Order of two Bloch levels at M in a hexagonal lattice with space group P6

A particle in the infinite continuum has H = −∇² + V, with

V = 0.3 C₁ − 0.4 C₂ + 0.3 C₃ + 0.1 C₄
C₁ = sin z
C₂ = [cos x + cos y + cos(x − y)] cos z
C₃ = cos(2x − y) + cos(x − 2y) + cos(x + y)
C₄ = cos(3x − y) + cos(2x − 3y) + cos(x + 2y)

The coordinates are the phases bᵢ·r of the cell's reciprocal basis, so ∇² = ∂x² + ∂x∂y + ∂y² + 1.5∂z², with energies in units of ħ²b₁²/2m. Reciprocal vectors G = (h, j, l) have integer entries, and |G|² = h² + hj + j² + 1.5l².

At Bloch vector k = (1/2, 0, 0), sector A is even under (x, y, z) → (−x, −y, z). Sector B is odd under (−x, −y, z). Bound their lowest levels, E_A and E_B, and Δ = E_B − E_A.

Bounds are rounded outwards (lower ones down, upper ones up), and each term in a sum's upper bound is rounded up. Percentages, and bounds on Δ for this V, come from the printed numbers.

Term by term V ≥ −(0.3×1 + 0.4×3 + 0.3×3 + 0.1×3) = −2.7, and subdividing the cell proves V ≥ v = −0.94.

Sector A has symmetrized waves of kinetic energy 0.25, 0.75, 1.75, …, of which 18 are needed.

function | kinetic energy t | mean square
f₁ = cos(x/2) | 0.25 | 1/2
f₂ = cos(3x/2 − y) | 1.75 | 1/2
f₃ = cos(x/2 + y) | 1.75 | 1/2
f₄ = cos(x/2) cos z | 1.75 | 1/4
f₅ = cos(x/2) sin z | 1.75 | 1/4
f₆ = cos(x/2 − y) cos z | 2.25 | 1/4
f₇ = cos(3x/2 − y) cos z | 3.25 | 1/4
f₈ = cos(3x/2 − 2y) | 3.25 | 1/2
f₉ = cos(x/2 + y) cos z | 3.25 | 1/4
f₁₀ = cos(x/2 − 2y) | 3.25 | 1/2
f₁₁ = cos(3x/2) cos z | 3.75 | 1/4
f₁₂ = cos(5x/2 − y) | 4.75 | 1/2
f₁₃ = cos(3x/2 + y) | 4.75 | 1/2
f₁₄ = cos(x/2 + 2y) | 5.25 | 1/2
f₁₅ = cos(3x/2 − 3y) | 6.75 | 1/2
f₁₆ = cos(5x/2 − 3y) | 7.75 | 1/2
f₁₇ = cos(3x/2 + 2y) | 9.25 | 1/2
f₁₈ = cos(7x/2 − y) | 9.75 | 1/2

C₁f₁ = f₅
C₂f₁ = (1/2) f₄ + f₆ + (1/2) f₇ + (1/2) f₉ + (1/2) f₁₁
C₃f₁ = (1/2) f₂ + (1/2) f₃ + (1/2) f₈ + (1/2) f₁₀ + (1/2) f₁₂ + (1/2) f₁₃
C₄f₁ = (1/2) f₁₂ + (1/2) f₁₄ + (1/2) f₁₅ + (1/2) f₁₆ + (1/2) f₁₇ + (1/2) f₁₈
Vf₁ = 0.15 f₂ + 0.15 f₃ − 0.2 f₄ + 0.3 f₅ − 0.4 f₆ − 0.2 f₇ + 0.15 f₈ − 0.2 f₉ + 0.15 f₁₀ − 0.2 f₁₁ + 0.2 f₁₂ + 0.15 f₁₃ + 0.05 f₁₄ + 0.05 f₁₅ + 0.05 f₁₆ + 0.05 f₁₇ + 0.05 f₁₈

So f₁ has energy θ = 0.25, and squared couplings (after normalization) w₂ = 0.15² = 0.0225, w₃ = 0.15² = 0.0225, w₄ = 0.2²/2 = 0.02, w₅ = 0.3²/2 = 0.045, w₆ = 0.4²/2 = 0.08, w₇ = 0.2²/2 = 0.02, w₈ = 0.15² = 0.0225, w₉ = 0.2²/2 = 0.02, w₁₀ = 0.15² = 0.0225, w₁₁ = 0.2²/2 = 0.02, w₁₂ = 0.2² = 0.04, w₁₃ = 0.15² = 0.0225, w₁₄ = 0.05² = 0.0025, w₁₅ = 0.05² = 0.0025, w₁₆ = 0.05² = 0.0025, w₁₇ = 0.05² = 0.0025 and w₁₈ = 0.05² = 0.0025. Orthogonal to f₁, H ≥ t + v ≥ 0.75 − 0.94 = −0.19. By the Schur complement, any E below −0.19 with Σ w/(t + v − E) ≤ θ − E is a lower bound. At E = −0.2 the sum is 0.11/1.01 + 0.08/1.51 + 0.085/2.51 + 0.02/3.01 + 0.0625/4.01 + 0.0025/4.51 + 0.0025/6.01 + 0.0025/7.01 + 0.0025/8.51 + 0.0025/9.01 ≤ 0.109 + 0.053 + 0.034 + 0.007 + 0.016 + 0.001 + 0.001 + 0.001 + 0.001 + 0.001 = 0.224, and θ − E = 0.45, so E_A ≥ −0.2. Temple's inequality gives nothing from f₁, since −0.19, the bound on the sector's second level, doesn't exceed θ. V averages 0.15 in f₆, so f₁ + u f₆ has energy (0.25 − 0.4 u + 1.2 u²)/(1 + 0.5 u²), and u = 0.18 gives E_A ≤ 0.22.

Sector B starts at t = 0.25, 0.75, 1.75, …, of which 17 are needed.

function | t | mean square
g₁ = sin(x/2) | 0.25 | 1/2
g₂ = sin(3x/2 − y) | 1.75 | 1/2
g₃ = sin(x/2 + y) | 1.75 | 1/2
g₄ = sin(x/2) sin z | 1.75 | 1/4
g₅ = sin(x/2) cos z | 1.75 | 1/4
g₆ = sin(3x/2 − y) cos z | 3.25 | 1/4
g₇ = sin(3x/2 − 2y) | 3.25 | 1/2
g₈ = sin(x/2 + y) cos z | 3.25 | 1/4
g₉ = sin(x/2 − 2y) | 3.25 | 1/2
g₁₀ = sin(3x/2) cos z | 3.75 | 1/4
g₁₁ = sin(5x/2 − y) | 4.75 | 1/2
g₁₂ = sin(3x/2 + y) | 4.75 | 1/2
g₁₃ = sin(x/2 + 2y) | 5.25 | 1/2
g₁₄ = sin(3x/2 − 3y) | 6.75 | 1/2
g₁₅ = sin(5x/2 − 3y) | 7.75 | 1/2
g₁₆ = sin(3x/2 + 2y) | 9.25 | 1/2
g₁₇ = sin(7x/2 − y) | 9.75 | 1/2

C₁g₁ = g₄
C₂g₁ = −(1/2) g₅ + (1/2) g₆ + (1/2) g₈ + (1/2) g₁₀
C₃g₁ = −(1/2) g₂ − (1/2) g₃ + (1/2) g₇ − (1/2) g₉ + (1/2) g₁₁ + (1/2) g₁₂
C₄g₁ = −(1/2) g₁₁ − (1/2) g₁₃ − (1/2) g₁₄ + (1/2) g₁₅ + (1/2) g₁₆ + (1/2) g₁₇
Vg₁ = −0.15 g₂ − 0.15 g₃ + 0.3 g₄ + 0.2 g₅ − 0.2 g₆ + 0.15 g₇ − 0.2 g₈ − 0.15 g₉ − 0.2 g₁₀ + 0.1 g₁₁ + 0.15 g₁₂ − 0.05 g₁₃ − 0.05 g₁₄ + 0.05 g₁₅ + 0.05 g₁₆ + 0.05 g₁₇

Here θ = 0.25, and w₂ = 0.15² = 0.0225, w₃ = 0.15² = 0.0225, w₄ = 0.3²/2 = 0.045, w₅ = 0.2²/2 = 0.02, w₆ = 0.2²/2 = 0.02, w₇ = 0.15² = 0.0225, w₈ = 0.2²/2 = 0.02, w₉ = 0.15² = 0.0225, w₁₀ = 0.2²/2 = 0.02, w₁₁ = 0.1² = 0.01, w₁₂ = 0.15² = 0.0225, w₁₃ = 0.05² = 0.0025, w₁₄ = 0.05² = 0.0025, w₁₅ = 0.05² = 0.0025, w₁₆ = 0.05² = 0.0025 and w₁₇ = 0.05² = 0.0025. E must stay below 0.75 − 0.94 = −0.19. At E = −0.2 the sum is 0.11/1.01 + 0.085/2.51 + 0.02/3.01 + 0.0325/4.01 + 0.0025/4.51 + 0.0025/6.01 + 0.0025/7.01 + 0.0025/8.51 + 0.0025/9.01 ≤ 0.109 + 0.034 + 0.007 + 0.009 + 0.001 + 0.001 + 0.001 + 0.001 + 0.001 = 0.164, and θ − E = 0.45, so E_B ≥ −0.2. Temple fails, as −0.19 ≤ θ. V averages 0 in g₄, so g₁ + u g₄ has energy (0.25 + 0.3 u + 0.875 u²)/(1 + 0.5 u²), and u = −0.2 gives E_B ≤ 0.23.

So far −0.42 ≤ Δ ≤ 0.43, which leaves the order open. Now let P project on a sector's n functions of least kinetic energy, listed above or not. Ritz's upper bound ignores the rest. Schur's lower bound keeps the couplings to them, but lowers V to −0.94 among them. Aronszajn's lowers W = V + 0.94 ≥ 0 to WP(PWP)⁻¹PW, and also bounds the second level, which Temple's inequality needs.

sector | n | Ritz (upper) | Schur | Aronszajn | Temple | (upper − best lower)/splitting | time
A | 1 | 0.25 | −0.20 | −0.20 | no bound | 1625% | 5 ms
A | 6 | 0.186 | 0.072 | 0.087 | −0.314 | 357% | 18 ms
A | 15 | 0.137 | 0.114 | 0.115 | −0.012 | 79% | 8 ms
A | 39 | 0.1209 | 0.1194 | 0.1194 | 0.1018 | 5.4% | 14 ms
A | 90 | 0.119591 | 0.119567 | 0.119567 | 0.119025 | 0.087% | 33 ms
A | 177 | 0.1195700 | 0.1195689 | 0.1195689 | 0.1195325 | 0.0040% | 0.1 s
B | 1 | 0.25 | −0.20 | −0.20 | no bound | 1625% | 4 ms
B | 6 | 0.186 | 0.130 | 0.134 | −0.291 | 188% | 6 ms
B | 15 | 0.164 | 0.141 | 0.142 | −0.049 | 79% | 7 ms
B | 39 | 0.1489 | 0.1470 | 0.1471 | 0.1136 | 6.5% | 12 ms
B | 90 | 0.147279 | 0.147262 | 0.147262 | 0.146643 | 0.061% | 33 ms
B | 177 | 0.14726406 | 0.14726322 | 0.14726322 | 0.14721846 | 0.0030% | 0.1 s

Hence 0.02769322 ≤ Δ ≤ 0.02769516, and A is lower. Among all the levels at this k (uncertified), E_A is band 1 and E_B is band 2.

First-order perturbation theory gives Δ = 0, missing the splitting. Second order gives 0.25 − 0.11/1.5 − 0.08/2 − 0.085/3 − 0.02/3.5 − 0.0625/4.5 − 0.0025/5 − 0.0025/6.5 − 0.0025/7.5 − 0.0025/9 − 0.0025/9.5 ≈ 0.0870 for A, which is provably too low, by about 118% of |Δ|. For B it gives 0.25 − 0.11/1.5 − 0.085/3 − 0.02/3.5 − 0.0325/4.5 − 0.0025/5 − 0.0025/6.5 − 0.0025/7.5 − 0.0025/9 − 0.0025/9.5 ≈ 0.1336, which is provably too low, by about 49% of |Δ|.

By Hellmann–Feynman, ⟨C⟩ is a level's slope in that term's amplitude. Every term has mean 0 in f₁ and g₁. The means in the converged states are uncertified, and the last column is proved.

term | mean in state A | in state B | Δ without the term
C₁ | −0.18 | −0.19 | [0.0284, 0.0285]
C₂ | 0.25 | 0.12 | [0.00360, 0.00361]
C₃ | −0.24 | −0.28 | [0.0416, 0.0417]
C₄ | −0.07 | −0.03 | [0.0238, 0.0239]